A sum of squares for three coupled anharmonic coordinates

A particle in three dimensions has H = −∇² + V with V = 2x²y² + y⁴/2 + 2y²z² + x² + z² (ħ²/2m = 1). E₀ is its lowest energy. Enclose E₀ between a sum of squares and a Gaussian.

Bounds are rounded outwards (lower ones down, upper ones up). Gaps and percentages come from the rounded numbers as printed.

For any real vector field W, H = ΣAᵢ†Aᵢ + U with Aᵢ = ∂ᵢ + Wᵢ and U = V + div W − |W|². So E₀ ≥ min U.

W = (x, y, z) has div W = 3 and |W|² = x² + y² + z², so
  U = 2x²y² + y⁴/2 + 2y²z² − y² + 3
    = (1/2)(y² − 1)² + 2x²y² + 2y²z² + 5/2
and E₀ ≥ 5/2 = 2.5.

Upper bound. Let ψ² be Gaussian with variances (α, β, δ) and mean 0, so that its kinetic energy is 1/(4α) + 1/(4β) + 1/(4δ). Here ⟨V⟩ = 2αβ + 3β²/2 + 2βδ + α + δ. With α = 1/3, β = 1/3 and δ = 1/3, E₀ ≤ (3/4 + 3/4 + 3/4) + (2/9 + 1/6 + 2/9 + 1/3 + 1/3) = 127/36 < 3.53.

So 2.50 ≤ E₀ ≤ 3.53, a gap of 30% of the zero-point energy. Numerically (uncertified) E₀ ≈ 3.458. On the same scale the lower bound misses it by 28%, and the upper by 2.1%.